Barta and Temple with polynomials for a Coulomb potential in a ball

(a) A particle in the unit ball, with ψ = 0 on the boundary, has H = −∇² + V with V = 3/r (ħ²/2m = 1). E₀ is its lowest energy. Enclose E₀.
(b) As in (a), with V = 4/r.
(c) As in (a), with V = 6/r.

Bounds are rounded outwards (lower ones down, upper ones up), the second level without V is rounded down, and energy variances are rounded up. Gaps and percentages come from the rounded numbers as printed.

(a) The ground state has no node, so work among radial states. Here ∇²ψ = ψ″ + 2ψ′/r, with weight r².

If ψ > 0 inside, Barta's inequality gives E₀ ≥ inf U, where U = Hψ/ψ.

For ψ = (1 − r)(1 + 6r/5) = 1 + r/5 − 6r²/5, Hψ = 13/(5r) + 39/5 − 18r/5, and
  r(1 − r)(5 + 6r)(U − 14) = 13 − 31r − 32r² + 84r³ = (r − 1/2)²(52 + 84r) ≥ 0
so E₀ ≥ 14.

For ψ = (1 − r)(1 + 5r/2 − 3r²/2) = 1 + 3r/2 − 4r² + 3r³/2, Hψ = 57/2 − 30r + 9r²/2, and
  (2 − r)(1 − r)(1 + 3r)(U − 61/4) = 53/2 − 423r/4 + 131r² − 183r³/4 = (r − 7/12)²(621/8 − 183r/4) + 11/128 + 73r/192 ≥ 0
so E₀ ≥ 61/4 = 15.25.

Without V the second level of this sector is 4π² > 39. As
  r(V − 3) = 3 − 3r = 3(1 − r) ≥ 0
H's second level is E₁ ≥ 39 + 3 = 42 = ρ. If E₁ ≥ ρ, then (H − E₀)(H − ρ) ≥ 0, so a state of mean energy η < ρ and variance σ² gives Temple's bounds η − σ²/(ρ − η) ≤ E₀ ≤ η.

For ψ = 1 + 2r − 5r² + 2r³, (H − 17)ψ = −1/r + 19 − 73r + 91r² − 34r³. Averaging over the normalized measure, ⟨rⁿ⟩ = 3/(n + 3). Then
  ‖ψ‖² = ⟨1 + 4r − 6r² − 16r³ + 33r⁴ − 20r⁵ + 4r⁶⟩ = 1 + 3 − 18/5 − 8 + 99/7 − 15/2 + 4/3 = 79/210
  (ψ, (H − 17)ψ) = ⟨−1/r + 17 − 30r − 152r² + 551r³ − 669r⁴ + 352r⁵ − 68r⁶⟩ = −3/2 + 17 − 45/2 − 456/5 + 551/2 − 2007/7 + 132 − 68/3 = −17/210
  ‖(H − 17)ψ‖² = ⟨1/r² − 38/r + 507 − 2956r + 8855r² − 14578r³ + 13245r⁴ − 6188r⁵ + 1156r⁶⟩ = 3 − 57 + 507 − 2217 + 5313 − 7289 + 39735/7 − 4641/2 + 1156/3 = 53/42
so η = 17 + (−17/210)/(79/210) = 1326/79 and σ² = (53/42)/(79/210) − (17/79)² < 3.31. Thus E₀ ≥ 1326/79 − 3.31/(42 − 1326/79) > 16.653.

So 16.653 ≤ E₀ ≤ 16.785, a gap of 1.3% of the kinetic energy (10.2). Numerically (uncertified) E₀ ≈ 16.7629. On the same scale the lower bounds 14.000, 15.250 and 16.653 miss it by 27%, 15% and 1.1%, and the upper by 0.22%.

(b) For ψ = (1 − r)(1 + 2r) = 1 + r − 2r², Hψ = 2/r + 16 − 8r, and
  r(1 − r)(1 + 2r)(U − 16) = 2 − 24r² + 32r³ = (r − 1/2)²(8 + 32r) ≥ 0
so E₀ ≥ 16.

For ψ = (1 − r)(1 + 3r − 2r²) = 1 + 2r − 5r² + 2r³, Hψ = 38 − 44r + 8r², and
  (1 − r)(1 + 3r − 2r²)(U − 69/4) = 83/4 − 157r/2 + 377r²/4 − 69r³/2 = (r − 2/3)²(265/6 − 69r/2) + (49/12)(r − 11/21)² ≥ 0
so E₀ ≥ 69/4 = 17.25.

As
  r(V − 4) = 4 − 4r = 4(1 − r) ≥ 0
H's second level is E₁ ≥ 39 + 4 = 43 = ρ.

For ψ = 1 + 2r − 5r² + 2r³, (H − 19)ψ = 19 − 82r + 103r² − 38r³. Averaging over the normalized measure, ⟨rⁿ⟩ = 3/(n + 3). Then
  ‖ψ‖² = ⟨1 + 4r − 6r² − 16r³ + 33r⁴ − 20r⁵ + 4r⁶⟩ = 1 + 3 − 18/5 − 8 + 99/7 − 15/2 + 4/3 = 79/210
  (ψ, (H − 19)ψ) = ⟨19 − 44r − 156r² + 616r³ − 755r⁴ + 396r⁵ − 76r⁶⟩ = 19 − 33 − 468/5 + 308 − 2265/7 + 297/2 − 76/3 = −1/210
  ‖(H − 19)ψ‖² = ⟨361 − 3116r + 10638r² − 18336r³ + 16841r⁴ − 7828r⁵ + 1444r⁶⟩ = 361 − 2337 + 31914/5 − 9168 + 50523/7 − 5871/2 + 1444/3 = 463/210
so η = 19 + (−1/210)/(79/210) = 1500/79 and σ² = (463/210)/(79/210) − (1/79)² < 5.87. Thus E₀ ≥ 1500/79 − 5.87/(43 − 1500/79) > 18.742.

So 18.742 ≤ E₀ ≤ 18.988, a gap of 2.4% of the kinetic energy (10.4). Numerically (uncertified) E₀ ≈ 18.9096. On the same scale the lower bounds 16.000, 17.250 and 18.742 miss it by 28%, 16% and 1.6%, and the upper by 0.75%.

(c) For ψ = (1 − r)(1 + 4r) = 1 + 3r − 4r², Hψ = 42 − 24r, and
  (1 − r)(1 + 4r)(U − 99/5) = 111/5 − 417r/5 + 396r²/5 = (396/5)(r − 139/264)² + 43/176 ≥ 0
so E₀ ≥ 99/5 = 19.8.

For ψ = (1 − r)(1 + 4r − 2r²) = 1 + 3r − 6r² + 2r³, Hψ = 54 − 60r + 12r², and
  (1 − r)(1 + 4r − 2r²)(U − 83/4) = 133/4 − 489r/4 + 273r²/2 − 83r³/2 = (r − 5/8)²(5383/64 − 83r/2) + (33/64)(r − 7/8)² ≥ 0
so E₀ ≥ 83/4 = 20.75.

As
  r(V − 6) = 6 − 6r = 6(1 − r) ≥ 0
H's second level is E₁ ≥ 39 + 6 = 45 = ρ.

For ψ = 1 + 4r − 8r² + 3r³, (H − 23)ψ = −2/r + 49 − 176r + 202r² − 69r³. Averaging over the normalized measure, ⟨rⁿ⟩ = 3/(n + 3). Then
  ‖ψ‖² = ⟨1 + 8r − 58r³ + 88r⁴ − 48r⁵ + 9r⁶⟩ = 1 + 6 − 29 + 264/7 − 18 + 3 = 5/7
  (ψ, (H − 23)ψ) = ⟨−2/r + 41 + 36r − 900r² + 2294r³ − 2420r⁴ + 1158r⁵ − 207r⁶⟩ = −3 + 41 + 27 − 540 + 1147 − 7260/7 + 1737/4 − 69 = 3/28
  ‖(H − 23)ψ‖² = ⟨4/r² − 196/r + 3105 − 18056r + 51048r² − 77866r³ + 65092r⁴ − 27876r⁵ + 4761r⁶⟩ = 12 − 294 + 3105 − 13542 + 153144/5 − 38933 + 195276/7 − 20907/2 + 1587 = 481/70
so η = 23 + (3/28)/(5/7) = 463/20 and σ² = (481/70)/(5/7) − (3/20)² = 3839/400. Thus E₀ ≥ 463/20 − (3839/400)/(45 − 463/20) = 49623/2185 > 22.71.

So 22.71 ≤ E₀ ≤ 23.15, a gap of 4.0% of the kinetic energy (10.9). Numerically (uncertified) E₀ ≈ 23.035. On the same scale the lower bounds 19.80, 20.75 and 22.71 miss it by 30%, 21% and 3.0%, and the upper by 1.1%.